3-state Potts model on the ABC-stacked kagome lattice, with J₁, J₂ and J₃

The infinite ABC-stacked kagome lattice has sites (3,0,0), (1,1,0), (0,1,1), repeated with periods (2,0,1), (0,2,−1) and (−2,2,1), with metric R² = x² + xy + y² + 4z². Each site has one of 3 colours s, and H = Σ J δ(sᵢ, sⱼ), counting each pair once, with couplings labelled by symmetry class.

class | R² | example | pairs per site
1 | 3 | (3,0,0) to (1,1,0) | 2
2 | 5 | (1,1,0) to (0,1,1) | 2
3 | 8 | (−2,1,0) to (0,1,1) | 2

Bound the ground-state energy per site, E₀, for (J₁, J₂, J₃) = (6, −5, −4) and (4, 3, 1).

With spatial averages P = ⟨δ(sᵢ, sⱼ)⟩, the energy per site is E = 2J₁P₁ + 2J₂P₂ + 2J₃P₃. An inequality that holds in every state of a small cluster can be averaged over all the cluster's symmetry images. That makes it a linear constraint on these moments in any configuration, periodic or not. Below, a, b, c, … are the values on a cluster's sites, in order, and brackets give the classes of their pairs. Each step adds a constraint that the last optimum violates, and minimizes E again. The steps were picked from a wider search, with the final certificate known.

For (6, −5, −4), E = 12P₁ − 10P₂ − 8P₃. Term by term, E ≥ −18 at the moments (P₁, P₂, P₃) = (0, 1, 1).
On the right triangle a (2,−1,0), b (1,1,0), c (0,1,1) [ab in class 1; bc in 2; ac in 3], weights 1, 1, −1 give ⟨Σ N²⟩ = 3 + 2P₁ − 2P₂ − 2P₃ ≥ 1, or L₁ = 1 + P₁ − P₂ − P₃ ≥ 0. Here N is the total weight of the sites of one colour, and 3 integers with a given sum have the least Σ N² when as equal as possible. It was −1 at the last optimum; now linear programming gives E ≥ −10 at (0, 1, 0).
On the triangle a (1,1,0), b (0,1,1), c (1,2,1) [bc in 1; ab, ac in 2], weights −1, 1, 1 give ⟨Σ N²⟩ = 3 + 2P₁ − 4P₂ ≥ 1, or L₂ = 1 + P₁ − 2P₂ ≥ 0. It was −1; now E ≥ −9 at (0, 1/2, 1/2).
On a (1,0,−1), b (1,−2,0), c (2,−1,0), d (1,1,0), e (−1,2,0), f (1,−1,1), g (−1,0,1), k (0,1,1), with [ab] for δ(a, b), add these lines, whose means follow the arrows:
  4([fg] + [gk]) + 3([cd] + [fk]) + 2([bc] + [de]) → 18P₁
  −2([bf] + [cf] + [dk] + [ek]) − 4([ac] + [ad]) → −16P₂
  −([ck] + [df]) − 2([ab] + [ae] + [bg] + [eg]) → −10P₃
Over 3⁸ states the least sum is −12, so L₃ = 6 + 9P₁ − 8P₂ − 5P₃ ≥ 0. It was −1/2; now E ≥ −26/3 at (0, 1/3, 2/3).
The certificate is E + 26/3 = (14/3)L₁ + (2/3)L₃ + (4/3)P₁, in which no term is negative. From above, a search of periodic cells suggests colour 1 where y ≡ 1 mod 4; colour 2 for 3; otherwise colour 3 (6-site cell). Per cell 0 of 12, 4 of 12 and 8 of 12 pairs are alike, which matches the optimum, so E₀ = −26/3.
Relative to the ordering energy (a uniformly random configuration’s energy minus this one’s), −2 + 26/3 = 20/3, the gap went 140%, 20%, 5.0%, 0, and dropping one constraint reopens it to 8.8% (L₁) or 5.0% (L₃). For general couplings the multipliers are (10J₂ − 16J₃)/3 on L₁, (2J₃ − 2J₂)/3 on L₃ and (6J₁ + 8J₂ − 2J₃)/3 on P₁. Varying J₂ alone, the proof holds for −11/2 ≤ J₂ ≤ −4. Above −4 the structure is beaten by colour 1 at (0,1,1); colour 2 at (1,0,2); otherwise colour 3, with periods (2,0,1), (0,2,−1), (−2,2,1) (3-site cell), with moments (0, 0, 1).

For (4, 3, 1), E = 8P₁ + 6P₂ + 2P₃. With L₁ to L₃, E ≥ 0 at (0, 0, 0).
On the rectangle a (2,−1,0), b (1,1,0), c (1,−1,1), d (0,1,1) [ab, cd in 1; ac, bd in 2; ad, bc in 3], unit weights give ⟨Σ N²⟩ = 4 + 4P₁ + 4P₂ + 4P₃ ≥ 4+1+1, or L₄ = −1 + 2P₁ + 2P₂ + 2P₃ ≥ 0. It was −1; now E ≥ 1 at (0, 0, 1/2).
On a (1,−2,0), b (−1,−1,0), c (2,−1,0), d (−2,1,0), e (1,1,0), f (−1,2,0), g (1,−1,1), k (−1,0,1), l (0,1,1), add:
  2([ab] + [ce] + [df] + [gk] + [gl] + [kl]) + [ac] + [bd] + [ef] → 15P₁
  2([ag] + [bk] + [cg] + [dk] + [el] + [fl]) → 12P₂
  [ak] + [bg] + [cl] + [dl] + [eg] + [fk] → 6P₃
Over 3⁹ states the least sum is 4, so L₅ = −4 + 15P₁ + 12P₂ + 6P₃ ≥ 0. It was −1; now E ≥ 4/3 at (0, 0, 2/3).
The certificate is E − 4/3 = (1/3)L₅ + 3P₁ + 2P₂. Take colour 1 where x + 2z ≡ 0, 2 mod 4; colour 2 for 1; otherwise colour 3 (6-site cell). Per cell 0 of 12, 0 of 12 and 8 of 12 pairs are alike, which matches the optimum, so E₀ = 4/3.
Relative to the ordering energy, 16/3 − 4/3 = 4, the gap went 33%, 8.3%, 0, and dropping one constraint reopens it to 8.3% (L₅). The simpler choice of colour 1 at (0,1,1); colour 2 at (1,0,2); otherwise colour 3, with periods (2,0,1), (0,2,−1), (−2,2,1) (3-site cell) has moments (0, 0, 1), so the certificate's nonzero term is L₅ = 2, and it lies (1/3)·2 = 2/3 above the lower bound.

The searches whose results were kept took 0.2 s.